Is the CCSD density matrix that of any state? H₂CCHPCH₂ with C3–H5 at 1.6 Å, (8e, 8o)

The model geometry is planar Cs, with these bond lengths in Å: C1–C2 1.33; C2–P 1.81; C3–P 1.67; C1–H1 1.08; C1–H2 1.08; C2–H3 1.08; C3–H4 1.08; C3–H5 1.08. Angles: P–C2–C1 122°, C3–P–C2 100°, H3–C2–C1 121°, H1–C1–C2 121°, H2–C1–C2 122°, H4–C3–P 120°, H5–C3–P 124°. Dihedrals: C3–P–C2–C1 180°, P–C2–C1–H1 0°, H4–C3–P–C2 180°. From there C3–H5 is set to 1.6 Å, the pieces moving rigidly. H is the Coulomb Hamiltonian of 8 electrons in the 8 natural orbitals of a ¹A′ CASSCF/6-31G solution, with 15 inner orbitals (14 a′, 1 a″) kept full. This finite model is defined by its integrals in double precision, and its lower bounds say nothing about the continuum.

Orbitals (Cs labels; main atomic weights):
1 (a′): σ(C3–H4); H4 1s 42%, C3 2p 39%
2 (a″): π(C1–C2, C2–P); C2 2p 43%, C1 2p 32%
3 (a′): σ(C3–H5); H5 1s 48%, C3 2p 41%
4 (a″): π(C3–P); C3 2p 43%, P 3p 33%
5 (a″): π*(C3–P); C3 2p 44%, P 3p 34%
6 (a′): σ*(C3–H5); H5 1s 51%, C3 2p 33%
7 (a″): π*(C1–C2, C2–P); C2 2p 44%, C1 2p 34%
8 (a′): σ*(C3–H4); H4 1s 56%, C3 2p 29%

The determinant Φ with occupations |22220000⟩ lies at −456.9992 hartree. E is H's lowest singlet eigenvalue, in millihartree (mEh) from there, and −E will be called the correlation energy. Which positivity conditions do the CCSD moments break, and does that take the CCSD energy below E?

Energy bounds are rounded outwards (lower ones down, upper ones up), and the Hartree–Fock, MP2, CCSD and CCSD(T) energies towards E. The bounds' gaps, and the percentages that follow, come from the printed numbers.

⟨H⟩ is linear in the one- and two-electron density matrices (the moments), so its minimum under conditions that every state obeys is a lower bound, here certified in interval arithmetic. The minimizing moments are called the optimum. With annihilators a, occupations n = a†a and their total N, ⟨B†B⟩ ≥ 0 for any linear combination B of monomials aa (D), a†a† (Q) or a†a (G). For aaa (T1) or a†aa (T2), the three-electron terms cancel in ⟨B†B + BB†⟩ ≥ 0. The moments are spin-invariant, and obey the sum rules ⟨X(N − 8)⟩ = ⟨XS_z⟩ = 0 for X = 1 or a†a.

Full CI (900 ¹A′ functions) gives a state Ψ with the leading weights |22220000⟩ 0.842, |22202000⟩ 0.042, |22020200⟩ 0.032, |21211010⟩ 0.023, |20220020⟩ 0.013, |02220002⟩ 0.0062. Ψ proves E ≤ −124.852 and is numerically exact, so a lower bound's gap to that is its own slack. MP2, CCSD (iterated from the CISD amplitudes) and CCSD(T) are floating-point values for the same H, on the restricted Hartree–Fock solution that Φ relaxes to. Its HOMO–LUMO gap is 0.43 hartree. In mEh from Φ, it lies at −0.127, MP2 at −77.251, CCSD at −124.115 and CCSD(T) at −124.600.

The CCSD moments are symmetrized matrix elements between its left (Λ) and right states. They obey the sum rules and give its energy, but since the two states differ, squares need not be positive. Like the optima, they are uncertified. In this selection, n with no arrow counts both spins, and S is an orbital's spin.
rounded mean of | Ψ | CCSD | DQG+T1+T2 | DQG
n₁ | 1.978 | 1.979 | 1.978 | 1.974
n₂ | 1.919 | 1.920 | 1.919 | 1.916
n₃ | 1.916 | 1.917 | 1.915 | 1.911
n₄ | 1.853 | 1.854 | 1.852 | 1.840
n₅ | 0.148 | 0.146 | 0.148 | 0.160
n₆ | 0.084 | 0.084 | 0.085 | 0.089
n₇ | 0.082 | 0.081 | 0.082 | 0.085
n₈ | 0.020 | 0.020 | 0.021 | 0.025
a†₅↑a†₅↓a₄↓a₄↑ | −0.205 | −0.205 | −0.205 | −0.221
a†₆↑a†₆↓a₃↓a₃↑ | −0.187 | −0.187 | −0.187 | −0.197
a†₇↑a†₇↓a₂↓a₂↑ | −0.122 | −0.124 | −0.122 | −0.146
S₂·S₄ | −0.023 | −0.023 | −0.022 | −0.017
S₅·S₇ | −0.022 | −0.023 | −0.022 | −0.016

An eigenvalue is the least value of a condition's mean square over B with coefficients of norm 1. For the CCSD moments:
condition | eigenvalue | its operator B
D | −0.00041 | 0.64 a₆↓a₅↑ − 0.64 a₆↑a₅↓ + 0.28 a₇↓a₆↑ − 0.28 a₇↑a₆↓ + …
Q | −0.00044 | 0.47 a†₂↑a†₂↓ − 0.44 a†₃↑a†₃↓ − 0.44 a†₂↑a†₄↓ + 0.44 a†₂↓a†₄↑ + 0.37 a†₄↑a†₄↓ + …
G | −0.00070 | 0.42 a†₃↑a₆↑ − 0.42 a†₃↓a₆↓ − 0.31 a†₄↑a₅↑ + 0.31 a†₄↓a₅↓ − 0.29 a†₄↑a₇↑ + …
T1 | −0.00003 | 0.61 a₇↑a₄↓a₄↑ + 0.35 a₅↓a₅↑a₂↑ − 0.34 a₇↑a₂↓a₂↑ + 0.27 a₅↑a₄↑a₂↓ − 0.24 a₇↑a₄↑a₂↓ + …
T2 | −0.0020 | 0.39 n₅↓a₄↑ + 0.36 n₅↑a₄↑ + 0.29 n₇↑a₄↑ + 0.27 n₇↓a₄↑ − 0.25 a†₄↓a₅↓a₅↑ + …

CCSD violates D, for example on orbitals 3 [σ(C3–H5)], 6 [σ*(C3–H5)] and 8 [σ*(C3–H4)]. Take B₁ = a₃↓a₃↑, B₂ = a₆↓a₆↑ and B₃ = a₈↓a₈↑.
rounded mean of | Ψ | CCSD
B₁†B₁ = n₃↑n₃↓ | 0.95328 | 0.95333
B₂†B₂ = n₆↑n₆↓ | 0.03699 | 0.03655
B₃†B₃ = n₈↑n₈↓ | 0.00784 | 0.00773
B₁†B₂ = a†₃↑a†₃↓a₆↓a₆↑ | −0.18705 | −0.18676
B₁†B₃ = a†₃↑a†₃↓a₈↓a₈↑ | −0.00589 | −0.00592
B₂†B₃ = a†₆↑a†₆↓a₈↓a₈↑ | 0.00205 | 0.00210
For B = 2B₁ + 10B₂ − B₃, the last column gives ⟨B†B⟩ = 4×0.95333 + 100×0.03655 + 0.00773 − 40×0.18676 + 4×0.00592 − 20×0.00210 = −0.01267, against 0.02052 in Ψ.

CCSD violates Q, for example on orbitals 1 [σ(C3–H4)], 3 [σ(C3–H5)] and 6 [σ*(C3–H5)]. Take B₁ = a†₆↑a†₆↓, B₂ = a†₃↑a†₃↓ and B₃ = a†₁↑a†₃↓.
rounded mean of | Ψ | CCSD
B₁†B₁ = (1−n₆↑)(1−n₆↓) = 1 − n₆↑ − n₆↓ + n₆↑n₆↓ | 0.95284 | 0.95289
B₂†B₂ = (1−n₃↑)(1−n₃↓) = 1 − n₃↑ − n₃↓ + n₃↑n₃↓ | 0.03705 | 0.03662
B₃†B₃ = (1−n₁↑)(1−n₃↓) = 1 − n₁↑ − n₃↓ + n₁↑n₃↓ | 0.00137 | 0.00089
B₁†B₂ = a₆↓a₆↑a†₃↑a†₃↓ = a†₃↑a†₃↓a₆↓a₆↑ | −0.18705 | −0.18676
B₁†B₃ = a₆↓a₆↑a†₁↑a†₃↓ = a†₁↑a†₃↓a₆↓a₆↑ | −0.00049 | −0.00015
B₂†B₃ = −(1 − n₃↓)a†₁↑a₃↑ | 0.00041 | 0.00035
For B = B₁ + 5B₂ − 2B₃, the last column gives ⟨B†B⟩ = 0.95289 + 25×0.03662 + 4×0.00089 − 10×0.18676 + 4×0.00015 − 20×0.00035 = −0.00205, against 0.00783 in Ψ.

CCSD violates G, for example on orbitals 1 [σ(C3–H4)], 4 [π(C3–P)], 5 [π*(C3–P)], 7 [π*(C1–C2, C2–P)] and 8 [σ*(C3–H4)]. Take B₁ = a†₇↑a₁↓, B₂ = a†₅↑a₁↓ and B₃ = a†₄↑a₈↓.
rounded mean of | Ψ | CCSD
B₁†B₁ = n₁↓(1−n₇↑) = n₁↓ − n₁↓n₇↑ | 0.949064 | 0.949221
B₂†B₂ = n₁↓(1−n₅↑) = n₁↓ − n₁↓n₅↑ | 0.917078 | 0.917251
B₃†B₃ = (1−n₄↑)n₈↓ = n₈↓ − n₄↑n₈↓ | 0.001502 | 0.000726
B₁†B₂ = −n₁↓a†₅↑a₇↑ | 0.000392 | 0.000401
B₁†B₃ = a†₁↓a₇↑a†₄↑a₈↓ = a†₁↓a†₄↑a₈↓a₇↑ | 0.008493 | 0.008364
B₂†B₃ = a†₁↓a₅↑a†₄↑a₈↓ = a†₁↓a†₄↑a₈↓a₅↑ | 0.025016 | 0.024684
For B = B₁ + 3B₂ − 104B₃, the last column gives ⟨B†B⟩ = 0.949221 + 9×0.917251 + 10816×0.000726 + 6×0.000401 − 208×0.008364 − 624×0.024684 = −0.083226, against 8.074222 in Ψ.

The lower bounds L are:
conditions | L | gap over −E | seconds
DQ | −913.625 | 632% | 0.2
DQG | −133.533 | 7.0% | 0.3
DQG+T1 | −126.920 | 1.7% | 0.7
DQG+T1+T2 | −125.171 | 0.26% | 7.1
Each comes with an identity ⟨H⟩ − L = a sum of squares, which holds for any moments that obey the sum rules. Split by condition, the certificates found give, in mEh:
certificate | moments | D | Q | G | T1 | T2 | rounding | ⟨H⟩ − L
DQ | Ψ | 389.974 | 398.798 | – | – | – | 0.001 | 788.773
DQ | CCSD | 390.826 | 398.685 | – | – | – | −0.001 | 789.510
DQG | Ψ | 1.059 | 1.364 | 6.258 | – | – | 0.000 | 8.681
DQG | CCSD | 0.960 | 1.350 | 7.108 | – | – | 0.000 | 9.418
DQG+T1 | Ψ | 0.075 | 0.139 | 0.931 | 0.922 | – | 0.001 | 2.068
DQG+T1 | CCSD | 0.008 | −0.023 | 1.773 | 1.048 | – | −0.001 | 2.805
DQG+T1+T2 | Ψ | 0.005 | 0.005 | 0.174 | 0.003 | 0.130 | 0.002 | 0.319
DQG+T1+T2 | CCSD | 0.016 | 0.002 | 0.592 | 0.008 | 0.438 | 0.000 | 1.056

CCSD is at least 0.737 mEh above E (about 0.59% of −E), although no state has its moments. CCSD(T) is at least 0.252 mEh above E (about 0.20% of −E). MP2 is at least 47.601 mEh above E (about 38% of −E).